The critical coupling of a confined well in two dimensions

(a) A particle in two dimensions is kept in r < 1, with ∂ψ/∂n = −ψ at r = 1. It has H = p² − λv, with ħ = 1 and v = r. Enclose the coupling λ₁ above which it has a negative level with angular momentum ℓ = 3.
(b) As in (a), with v = r².
(c) As in (a), with v = r⁴.

Bounds are rounded outwards (lower ones down, upper ones up), and β is rounded up. Gaps and percentages come from the rounded numbers as printed.

(a) Writing ψ = r³e^(3iθ)f(r) makes f a radial function in 8 dimensions, with ∇²f = f″ + 7f′/r and weight r⁷. The wall sets f′(1) = −4f(1). Let G invert f ↦ −∇²f; here Grⁿ = ((n + 6)/4 − rⁿ⁺²)/((n + 2)(n + 8)). Then 1/λ₁ is the top eigenvalue of the positive Birman–Schwinger operator K = Gv. The trace of K is (Gv)(0) = 7/108, so λ₁ ≥ 108/7 > 15.4285.

For f > 0 and g = Kf, −∇²g = vf, so Barta's inequality and the Rayleigh quotient of g give inf f/g ≤ λ₁ ≤ ∫vfg/∫vg². Integrals use ∫rⁿ = 1/(n + 8) with the weight.

With f = 1, vf = r and g = (1/108)h, where h = 7 − 4r³.
  (7 − 4r³)(f/g − 108/7) = 432r³/7 ≥ 0
  ∫vfh = 7/9 − 1/3 = 4/9
  ∫vh² = 49/9 − 14/3 + 16/15 = 83/45
So λ₁ ≥ 108/7 > 15.4285 and λ₁ ≤ 108·(4/9)/(83/45) = 2160/83 < 26.0241.

With f = 7 − 4r³, vf = 7r − 4r⁴ and g = (1/54)h, where h = 17 − 14r³ + 3r⁶.
  (17 − 14r³ + 3r⁶)(f/g − 111/5) = 3/5 + 474r³/5 − 333r⁶/5 = r³(1 − r)(333/5 + 333r/5 + 333r²/5) + 141r³/5 + 3/5 ≥ 0
  ∫vfh = 119/9 − 83/6 + 77/15 − 2/3 = 347/90
  ∫vh² = 289/9 − 119/3 + 298/15 − 14/3 + 3/7 = 2543/315
So λ₁ ≥ 111/5 = 22.2 and λ₁ ≤ 54·(347/90)/(2543/315) = 65583/2543 < 25.7897.

With f = 17 − 14r³ + 3r⁶, vf = 17r − 14r⁴ + 3r⁷ and g = (1/1080)h, where h = 743 − 680r³ + 210r⁶ − 24r⁹.
  (743 − 680r³ + 210r⁶ − 24r⁹)(f/g − 74/3) = 98/3 + 4960r³/3 − 1940r⁶ + 592r⁹ = r³(1 − r)[r(1 − r)(428 + 1776r + 1184r² + 592r³) + 920r + 1348] + 916r³/3 + 98/3 ≥ 0
  ∫vfh = 12631/9 − 10981/6 + 15319/15 − 898/3 + 46 − 3 = 30439/90
  ∫vh² = 552049/9 − 252620/3 + 154892/3 − 17848 + 25580/7 − 420 + 64/3 = 892735/63
So λ₁ ≥ 74/3 > 24.6666 and λ₁ ≤ 1080·(30439/90)/(892735/63) < 25.7769.

By the trace, K's other eigenvalues are at most 7/108 − 14635/377244 ≤ 0.027 = β. This f has ∫vf² = 289/9 − 119/3 + 298/15 − 14/3 + 3/7 = 2543/315, and Temple's inequality for K gives λ₁ ≥ (∫vfg − β∫vf²)/(∫vg² − β∫vfg) = (30439/97200 − 0.027·(2543/315))/(178547/14696640 − 0.027·(30439/97200)) > 25.7711.

So 25.7711 ≤ λ₁ ≤ 25.7769, a gap of 0.023% of λ₁ itself. Numerically (uncertified) λ₁ ≈ 25.77602. On the same scale the lower bounds 15.4285, 15.4285, 22.2000, 24.6666 and 25.7711 miss it by 40%, 40%, 14%, 4.3% and 0.019%, and the upper bounds 26.0241, 25.7897 and 25.7769 by 0.96%, 0.053% and 0.0034%.

(b) The trace of K is (Gv)(0) = 1/20, so λ₁ ≥ 20.

With f = 1, vf = r² and g = (1/40)h, where h = 2 − r⁴.
  (2 − r⁴)(f/g − 20) = 20r⁴ ≥ 0
  ∫vfh = 1/5 − 1/14 = 9/70
  ∫vh² = 2/5 − 2/7 + 1/18 = 107/630
So λ₁ ≥ 20 and λ₁ ≤ 40·(9/70)/(107/630) = 3240/107 < 30.2804.

With f = 2 − r⁴, vf = 2r² − r⁶ and g = (1/560)h, where h = 41 − 28r⁴ + 5r⁸.
  (41 − 28r⁴ + 5r⁸)(f/g − 109/4) = 11/4 + 203r⁴ − 545r⁸/4 = r⁴(1 − r²)(545/4 + 545r²/4) + 267r⁴/4 + 11/4 ≥ 0
  ∫vfh = 41/5 − 97/14 + 19/9 − 5/22 = 10933/3465
  ∫vh² = 1681/10 − 164 + 199/3 − 140/11 + 25/26 = 125842/2145
So λ₁ ≥ 109/4 = 27.25 and λ₁ ≤ 560·(10933/3465)/(125842/2145) < 30.1180.

By the trace, K's other eigenvalues are at most 1/20 − 188763/5685160 ≤ 0.017 = β. This f has ∫vf² = 2/5 − 2/7 + 1/18 = 107/630, and Temple's inequality for K gives λ₁ ≥ (∫vfg − β∫vf²)/(∫vg² − β∫vfg) = (10933/1940400 − 0.017·(107/630))/(62921/336336000 − 0.017·(10933/1940400)) > 30.0910.

So 30.0910 ≤ λ₁ ≤ 30.1180, a gap of 0.090% of λ₁ itself. Numerically (uncertified) λ₁ ≈ 30.11172. On the same scale the lower bounds 20.0000, 20.0000, 27.2500 and 30.0910 miss it by 34%, 34%, 9.5% and 0.069%, and the upper bounds 30.2804 and 30.1180 by 0.56% and 0.021%.

(c) The trace of K is (Gv)(0) = 5/144, so λ₁ ≥ 144/5 = 28.8.

With f = 1, vf = r⁴ and g = (1/144)h, where h = 5 − 2r⁶.
  (5 − 2r⁶)(f/g − 144/5) = 288r⁶/5 ≥ 0
  ∫vfh = 5/12 − 1/9 = 11/36
  ∫vh² = 25/12 − 10/9 + 1/6 = 41/36
So λ₁ ≥ 144/5 = 28.8 and λ₁ ≤ 144·(11/36)/(41/36) = 1584/41 < 38.634147.

With f = 5 − 2r⁶, vf = 5r⁴ − 2r¹⁰ and g = (1/432)h, where h = 59 − 30r⁶ + 4r¹².
  (59 − 30r⁶ + 4r¹²)(f/g − 183/5) = 3/5 + 234r⁶ − 732r¹²/5 = r⁶(1 − r²)(732/5 + 732r²/5 + 732r⁴/5) + 438r⁶/5 + 3/5 ≥ 0
  ∫vfh = 295/12 − 134/9 + 10/3 − 4/15 = 2297/180
  ∫vh² = 3481/12 − 590/3 + 343/6 − 8 + 4/9 = 5149/36
So λ₁ ≥ 183/5 = 36.6 and λ₁ ≤ 432·(2297/180)/(5149/36) < 38.543562.

With f = 59 − 30r⁶ + 4r¹², vf = 59r⁴ − 30r¹⁰ + 4r¹⁶ and g = (1/432)h, where h = 667 − 354r⁶ + 60r¹² − 4r¹⁸.
  (667 − 354r⁶ + 60r¹² − 4r¹⁸)(f/g − 191/5) = 43/5 + 2814r⁶/5 − 564r¹² + 764r¹⁸/5 = r⁶(1 − r²)[r²(1 − r²)(236/5 + 2292r²/5 + 1528r⁴/5 + 764r⁶/5) + 364r² + 2056/5] + 758r⁶/5 + 43/5 ≥ 0
  ∫vfh = 39353/12 − 2272 + 4207/6 − 1726/15 + 10 − 8/21 = 224439/140
  ∫vh² = 444889/12 − 78706/3 + 17113/2 − 23908/15 + 536/3 − 80/7 + 1/3 = 7546961/420
So λ₁ ≥ 191/5 = 38.2 and λ₁ ≤ 432·(224439/140)/(7546961/420) < 38.541732.

By the trace, K's other eigenvalues are at most 5/144 − 7546961/290872944 ≤ 0.0088 = β. This f has ∫vf² = 3481/12 − 590/3 + 343/6 − 8 + 4/9 = 5149/36, and Temple's inequality for K gives λ₁ ≥ (∫vfg − β∫vf²)/(∫vg² − β∫vfg) = (74813/20160 − 0.0088·(5149/36))/(7546961/78382080 − 0.0088·(74813/20160)) > 38.541611.

So 38.541611 ≤ λ₁ ≤ 38.541732, a gap of 0.00031% of λ₁ itself. Numerically (uncertified) λ₁ ≈ 38.5416913. On the same scale the lower bounds 28.800000, 28.800000, 36.600000, 38.200000 and 38.541611 miss it by 25%, 25%, 5.0%, 0.89% and 0.00021%, and the upper bounds 38.634147, 38.543562 and 38.541732 by 0.24%, 0.0049% and 0.00011%.